Bounding an observable with 2-RDM conditions: 8 electrons in 6 orbitals of methyl hydroperoxide with its C–O2–O3–H7 dihedral at 90°

Methyl hydroperoxide (CH₄O₂, SMILES COO, with its heavy atoms numbered from the left), turned about its O2–O3 bond so that the dihedral C–O2–O3–H7 is 90° (from 180°). Bond lengths in Å: C–O2 1.40; O2–O3 1.43. We keep 8 electrons in 6 localized RHF/cc-pVDZ orbitals, and freeze the other 18. Filled in the mean field: 1 = σ(C–O2), 2 = sp(O2), 3 = σ(O2–O3), 4 = p(O2). Empty: 5 = σ*(O2–O3), 6 = σ*(C–O2).

H = Σ h_pq E_pq + ½ Σ (pq|rs)(E_pq E_rs − δ_qr E_ps), where E_pq = a_p†a_q + b_p†b_q, and a and b annihilate up and down electrons. Our bounds are for this finite model, defined by these rounded integrals, with h_pq = h_qp, (pq|rs) = (qp|rs) = (rs|pq) and all others zero. Repulsion integrals under 15 were replaced by their mean field. All energies are in millihartree.
h11 = −5250, h22 = −5328, h33 = −4741, h44 = −5048, h55 = −4086, h66 = −3576, h12 = −348, h13 = −241, h14 = −2, h15 = −41, h16 = 980, h23 = −269, h25 = −17, h26 = −23, h34 = −2, h35 = −974, h36 = −27, h56 = −65
(11|11) = 853, (11|22) = 579, (11|33) = 512, (11|44) = 662, (11|55) = 525, (11|66) = 694, (22|22) = 909, (22|33) = 544, (22|44) = 735, (22|55) = 581, (22|66) = 510, (33|33) = 744, (33|44) = 566, (33|55) = 702, (33|66) = 431, (44|44) = 785, (44|55) = 583, (44|66) = 548, (55|55) = 714, (55|66) = 446, (66|66) = 653
(12|12) = 24, (13|13) = 30, (14|14) = 64, (15|15) = 29, (16|16) = 174, (23|23) = 37, (24|24) = 109, (25|25) = 58, (26|26) = 36, (34|34) = 29, (35|35) = 223, (36|36) = 16, (45|45) = 28, (46|46) = 26, (56|56) = 19
(11|12) = 33, (11|16) = −113, (11|25) = −26, (11|26) = −52, (11|35) = 160, (11|36) = −20, (22|15) = −25, (22|16) = −168, (22|25) = −18, (22|26) = 42, (22|35) = 192, (22|36) = 35, (22|56) = 51, (33|13) = 46, (33|15) = 35, (33|16) = −117, (33|23) = 45, (33|25) = 62, (33|26) = 19, (44|12) = 35, (44|13) = 19, (44|16) = −175, (44|23) = 22, (44|35) = 183, (44|56) = 20, (55|13) = 32, (55|15) = 24, (55|16) = −134, (55|23) = 28, (55|25) = 45, (66|16) = −27, (66|25) = −17, (66|26) = −43, (66|35) = 125, (66|36) = −18
(12|16) = −24, (12|23) = −16, (12|25) = −21, (12|26) = −21, (13|15) = 27, (13|16) = −17, (13|25) = 17, (13|56) = −18, (14|24) = 49, (14|34) = 16, (14|46) = −32, (15|25) = 19, (15|36) = −15, (15|56) = −21, (16|35) = −71, (23|25) = 43, (23|26) = 21, (23|35) = 18, (24|34) = 23, (24|45) = 19, (24|46) = −21, (25|26) = 26, (34|45) = 26

We want two-sided bounds on A = d1, the probability that σ(C–O2) is doubly occupied, in the lowest singlet. Which conditions matter for it? The variational 2-RDM (two-electron reduced density matrix) lower bound, or bootstrap, is a semidefinite program. Its unknowns are the one- and two-body moments (expectation values), and it minimizes ⟨H⟩ under conditions that the true state meets. The moments that it finds, the minimizer, need not be those of any state. They can be taken real, and averaged over spin rotations. We start with the sum rules ⟨N⟩ = 8, ⟨E_pq N⟩ = 8⟨E_pq⟩ and ⟨S²⟩ = 0, and with ⟨O†O⟩ ≥ 0 for every O that removes two electrons (the P condition), adds two (Q) or moves one (G). To bound A, we minimize ⟨A⟩ or ⟨−A⟩ instead, with the ceiling ⟨H⟩ ≤ −23694.76, which is just above the energy of the trial state. At each step we try further conditions, going on to larger ones, up to a limit, if none gains much. We shortlist them by their results, and from that list keep the cheapest that narrows the range at least two thirds as much as the best. Tables also give the gain in the energy bound.

For orbital 1, say, α1 = a1†a1, β1 = b1†b1, α1′ = 1 − α1, n1 = E11, m1 = 2 − n1, S1 is its spin, and z1, s1 and d1 project on zero, single and double occupation. A configuration lists the number of electrons in each orbital. We compare with a trial state, here the lowest singlet eigenvector, at −23694.771. Its main configurations, with their weights rounded down, are 222200 96.6%, 220220 2.0%, 022202 0.65%, 121211 0.25%, 211220 0.08%, 202220 0.07%. Numbers are computed in floating point unless they are called proved. Proved bounds are rounded outwards. Unproved energies and gains can be off by 1 in their last digit, as we round them so that they add up. Working uses the printed numbers, an expectation value given without working uses the unrounded moments, and a 0 may be a small number rounded.

The trial state has ⟨A⟩ = 0.98981. Adding λA to H, made Hermitian, would change its energy by λ⟨A⟩ − ½χλ² to second order, with χ = 0.0108 per hartree. So actual states with a small extra energy g can shift ⟨A⟩ by about √(2χg). P, Q and G bound the energy by −23697.183, which is g = 2.423 below the ceiling, and that suggests a range of ±0.00723. Diagonalizing H + λA for all λ shows that actual singlet states within that g shift it by −0.00865 and +0.00590 at most.

Step 1. The range is 0.98044 to 0.99541, a width of 0.01497. We always look at the end that is further from the trial state's value. Here that is the lower end, the minimizer of ⟨A⟩. We show a few of the moments, rounded, in units of 10⁻⁴. We mostly pick ones that differ a lot from the trial state's, or that A or a test below depends on.
moment | meaning | trial state | minimizer
d1 | σ(C–O2) doubly occupied | 9898 | 9804
d6 | σ*(C–O2) doubly occupied | 78 | 154
m1 | holes in σ(C–O2) | 170 | 324
n6 | electrons in σ*(C–O2) | 187 | 353
n5n6 | electrons in σ*(O2–O3) times electrons in σ*(C–O2) | 40 | 211
E61 | an electron from σ(C–O2) to σ*(C–O2) | 132 | 315
E61² | a pair from σ(C–O2) to σ*(C–O2) | −1634 | −2226
Against the trial state, the minimizer changes the terms of H that move no electrons by +21.88. Among the others, it saves most on moving a pair from σ(C–O2) to σ*(C–O2) (−10.30), then two electrons from σ(C–O2) and σ(O2–O3) to σ*(O2–O3) and σ*(C–O2) (−4.76), then an electron from σ(C–O2) to sp(O2) (−3.13).
With K = n5 + n6 electrons excited, ⟨K(K − 1)⟩/⟨K⟩ would be 1 for double excitations alone. It is 1.03 in the trial state and 1.36 in the minimizer, whose excitations come in larger bunches.

In the first two steps we search separately for broken equations ⟨[H, E_pq]⟩ = 0, and may reserve a numbered test for one of them, even if other kinds of test promise more. To find the other numbered tests, we scan thousands of simple inequalities at the minimizer, and pick a few that it breaks, favouring short ones with a large estimated gain.

(1) An eigenstate's energy doesn't change to first order when σ*(C–O2) is rotated into σ(C–O2), so ⟨[H, E16]⟩ = 0. We write out the commutator's largest terms, with the moments as plain numbers, and add the others last.
⟨[H, E16]⟩ = ⟨−1375 E61 − 86 E61² + 247 n5 − 234 m3 + 35 E61E53 − 113 m1 − 294 E62 + …⟩ = −1375(0.0315) − 86(−0.2226) + 247(0.0546) − 234(0.0487) + 35(0.12) − 113(0.0324) − 294(−0.0108) + 1.78 ≈ −16.58, which is impossible.

(2) The spin of σ*(C–O2) can't pair fully with σ(C–O2) and σ*(O2–O3) at once. They have spin j ≤ 1, and its product with a spin ½ is at least −(j + 1)/2. So S6·(S1 + S5) ≥ −s6.
⟨s6 + S1·S6 + S5·S6⟩ = 45 + (−26) + (−31) = −12, which is impossible. The trial state gives 2.

(3) The spin of σ(O2–O3) can couple to σ*(C–O2) only while that holds one electron, and S3·S6 is −¾ in a singlet and ¼ in a triplet. So S3·S6 ≤ ¼ s6.
⟨¼ s6 − S3·S6⟩ = ¼(45) − 24 = −12.75, which is impossible. The trial state gives 1.5.

Erdahl's T2 condition is ⟨O†O + OO†⟩ ≥ 0 for any sum O of products of a creator followed by two annihilators. The three-body terms cancel. T2′ extends T2 by letting each of its two squares add its own single annihilators, on any of the same orbitals, to O. Braces limit O to some orbitals. Three sets in braces give the orbitals for each of O's three factors. We can ask that a few orbitals have a positive reduced density matrix, with only the electron numbers and spins that the other orbitals can complete. Its higher moments are new unknowns, shared with any other condition on those orbitals. The Brillouin conditions are ⟨[H, E_pq]⟩ = 0, which holds in any eigenstate.
A condition's cost is its number of Lagrange multipliers: one for an equation or inequality, and r(r + 1)/2 for each spin block with r rows, which makes 2034 for P, Q and G.
To search for good orbitals for a type of condition, we estimate the gains of many choices for the end that we look at, solve with up to three of the most promising, and list the best for that end. Other candidates may just take the orbitals of a numbered test. In all we solve with 23 conditions, and list 10. From a long list like this one we also drop some at random, but never the best of all for that end.
condition | cost | energy gain | least ⟨A⟩ | greatest ⟨A⟩ | width
(1) alone | 1 | 0.000 | 0.98057 | 0.99538 | 0.01481
(3) alone | 1 | 0.049 | 0.98060 | 0.99539 | 0.01479
Brillouin conditions | 15 | 0.000 | 0.98072 | 0.99531 | 0.01459
(3) for every choice of orbitals | 30 | 0.061 | 0.98061 | 0.99529 | 0.01468
(2) for every choice of orbitals | 60 | 0.056 | 0.98058 | 0.99525 | 0.01467
density matrix of {1,3,6} | 91 | 0.373 | 0.98110 | 0.99492 | 0.01382
density matrices of {1,3,6} and {2,3,6} | 182 | 0.403 | 0.98116 | 0.99486 | 0.01370
density matrix of {1,3,5,6} | 507 | 1.645 | 0.98480 | 0.99318 | 0.00838
T2′ on {1,3,6} | 606 | 0.081 | 0.98070 | 0.99525 | 0.01455
T2 on {1,3,5,6}†{1,3}{5,6} | 664 | 0.712 | 0.98217 | 0.99465 | 0.01248
The Brillouin conditions close 0% of the energy gap, and 3% of the range. We keep the density matrix of {1,3,5,6}.

Step 2. We look at the lower end, the minimizer of ⟨A⟩. The unit is now 10⁻⁵.
moment | meaning | trial state | minimizer
d1 | σ(C–O2) doubly occupied | 98981 | 98480
m1 | holes in σ(C–O2) | 1703 | 2499
n6 | electrons in σ*(C–O2) | 1869 | 2738
z4 | p(O2) empty | 57 | 77
E61² | a pair from σ(C–O2) to σ*(C–O2) | −16340 | −19504

(4) W = S4·S5 − S3·S4 vanishes unless p(O2) has an unpaired electron. If only orbital 5 has one too, W ≥ −¾, and if only 3 has, W ≥ −¼. If both have, W is 0 in the quartet and ±½√3 in the doublets. So, rounding down, W ≥ −⅞ s4.
⟨⅞ s4 + S4·S5 − S3·S4⟩ = ⅞(5) + (−13) − 5 ≈ −13.6, which is impossible. The trial state gives 0.

(5) This tests the amplitude for moving an electron from σ*(O2–O3) to σ*(C–O2) with the T2 operators u = b4†a4a5 and v = b4†a4a6, writing (u,v) for ⟨u†v + vu†⟩.
(u,u) = ⟨α4β4′α5 + α4′β4α5′⟩ = ⟨½ m4 − z4 + ⅔ S4·S5⟩ = ½(159) − 77 + ⅔(−13) ≈ −6.2, which is already impossible
(v,v) = ⟨α4β4′α6 + α4′β4α6′⟩ = ⟨½ m4 − z4 + ⅔ S4·S6⟩ = ½(159) − 77 + ⅔(−1) ≈ 1.8
(u,v) = ⟨−a6†a5α4′ + a6†a5β4′⟩ = ⟨⅙ E65m4 − ⅓ E64E45⟩ = ⅙(−19) − ⅓(20) ≈ −9.8
For O = u + v, (O,O) = −6.2 + 1.8 + 2(−9.8) = −24, which is impossible. The trial state gives 0.

Doublet or quartet limits O to that spin. The stability condition is ⟨[O†, [H, O]]⟩ ≥ 0 for every combination O of the E_pq, which keeps N and S and so can't lower the energy.
We solve with 13 conditions, and list 8.
condition | cost | energy gain | least ⟨A⟩ | greatest ⟨A⟩ | width
(4) alone | 1 | 0.011 | 0.98484 | 0.99317 | 0.00833
T2 on {4}†{4}{5,6} | 13 | 0.023 | 0.98487 | 0.99315 | 0.00828
Brillouin conditions | 15 | 0.007 | 0.98493 | 0.99311 | 0.00818
density matrix of {4,5,6} | 91 | 0.061 | 0.98509 | 0.99309 | 0.00800
density matrix of {1,2,3} | 91 | 0.244 | 0.98572 | 0.99267 | 0.00695
T2 on {3,5}†{1,6}{2,6} | 126 | 0.000 | 0.98483 | 0.99318 | 0.00835
quartet T2 on {1,2,3,5}†{1,3,6}{2,3,6} | 300 | 0.116 | 0.98523 | 0.99292 | 0.00769
stability condition | 666 | 0.000 | 0.98480 | 0.99318 | 0.00838
We keep the density matrix of {1,2,3}.

Step 3. We look at the lower end, the minimizer of ⟨A⟩.
moment | meaning | trial state | minimizer
d1 | σ(C–O2) doubly occupied | 98981 | 98572
m1 | holes in σ(C–O2) | 1703 | 2345
n6 | electrons in σ*(C–O2) | 1869 | 2570
S4·S5 | spin correlation of p(O2) and σ*(O2–O3) | 0 | −27
E61² | a pair from σ(C–O2) to σ*(C–O2) | −16340 | −18884

(6) An odd number of electrons in σ*(O2–O3) leaves a net spin. With Y = n5 − 1 and T = 2 S4 + S5, Y + 2Tz is odd, so its square is at least 1, and averaging over rotations gives 3Y² + 4T² ≥ 3.
⟨Y²⟩ = ⟨1 − n5 + 2 d5⟩ = 100000 − 5144 + 2(2329) = 99514
⟨T²⟩ = ⟨3 s4 + ¾ s5 + 4 S4·S5⟩ = 3(15) + ¾(487) + 4(−27) ≈ 302
⟨3Y² + 4T² − 3⟩ = 3(99514) + 4(302) − 300000 = −250, which is impossible. The trial state gives 0.3.

(7) W = 3 S4·S5 + 2 S4·S6 vanishes unless p(O2) has an unpaired electron. If only orbital 5 has one too, W ≥ −9/4, and if only 6 has, W ≥ −3/2. If both have, W is 5/4 in the quartet and −5/4 ± ½√7 in the doublets. So, rounding down, W ≥ −(21/8) s4.
⟨(21/8) s4 + 3 S4·S5 + 2 S4·S6⟩ = (21/8)(15) + 3(−27) + 2(1) ≈ −40, which is impossible. The trial state gives 0.1.

T1 is like T2, but for products of three annihilators. A triangle inequality says that the probabilities of an occupation pattern on three spin orbitals and of its opposite have a nonnegative sum.
We solve with 24 conditions, and list 10.
condition | cost | energy gain | least ⟨A⟩ | greatest ⟨A⟩ | width
(7) alone | 1 | 0.017 | 0.98580 | 0.99264 | 0.00684
density matrix of {4,5} | 15 | 0.015 | 0.98578 | 0.99264 | 0.00686
Brillouin conditions | 15 | 0.014 | 0.98587 | 0.99262 | 0.00675
(6) for every choice of orbitals | 30 | 0.015 | 0.98578 | 0.99264 | 0.00686
density matrix of {4,5,6} | 91 | 0.041 | 0.98590 | 0.99257 | 0.00667
quartet T2 on {1,2,3,5} | 300 | 0.066 | 0.98602 | 0.99252 | 0.00650
all triangle inequalities | 440 | 0.015 | 0.98578 | 0.99264 | 0.00686
density matrix of {1,2,3,5} | 507 | 0.298 | 0.98724 | 0.99181 | 0.00457
T1 on {1,2}{1,3,5,6}{2,3,5,6} | 573 | 0.042 | 0.98597 | 0.99260 | 0.00663
T1 on {1,2,3,5,6} | 875 | 0.071 | 0.98610 | 0.99253 | 0.00643
We keep the density matrix of {1,2,3,5}.

For comparison, we add whole conditions to P, Q and G in place of ours.
condition | cost | energy gap | width | width with the Brillouin conditions too
all of T1 | 2695 | 1.258 | 0.01069 | 0.01045
all of T2′ | 30201 | 0.035 | 0.00202 | 0.00199

For the conditions that we kept, the Lagrange multipliers write A and −A as constants plus terms with nonnegative expectation values (sum-of-squares certificates, too long to print). Rounding them and the trial state, checking in exact arithmetic and rounding the result outwards proves 0.98723 ≤ ⟨A⟩ ≤ 0.99182.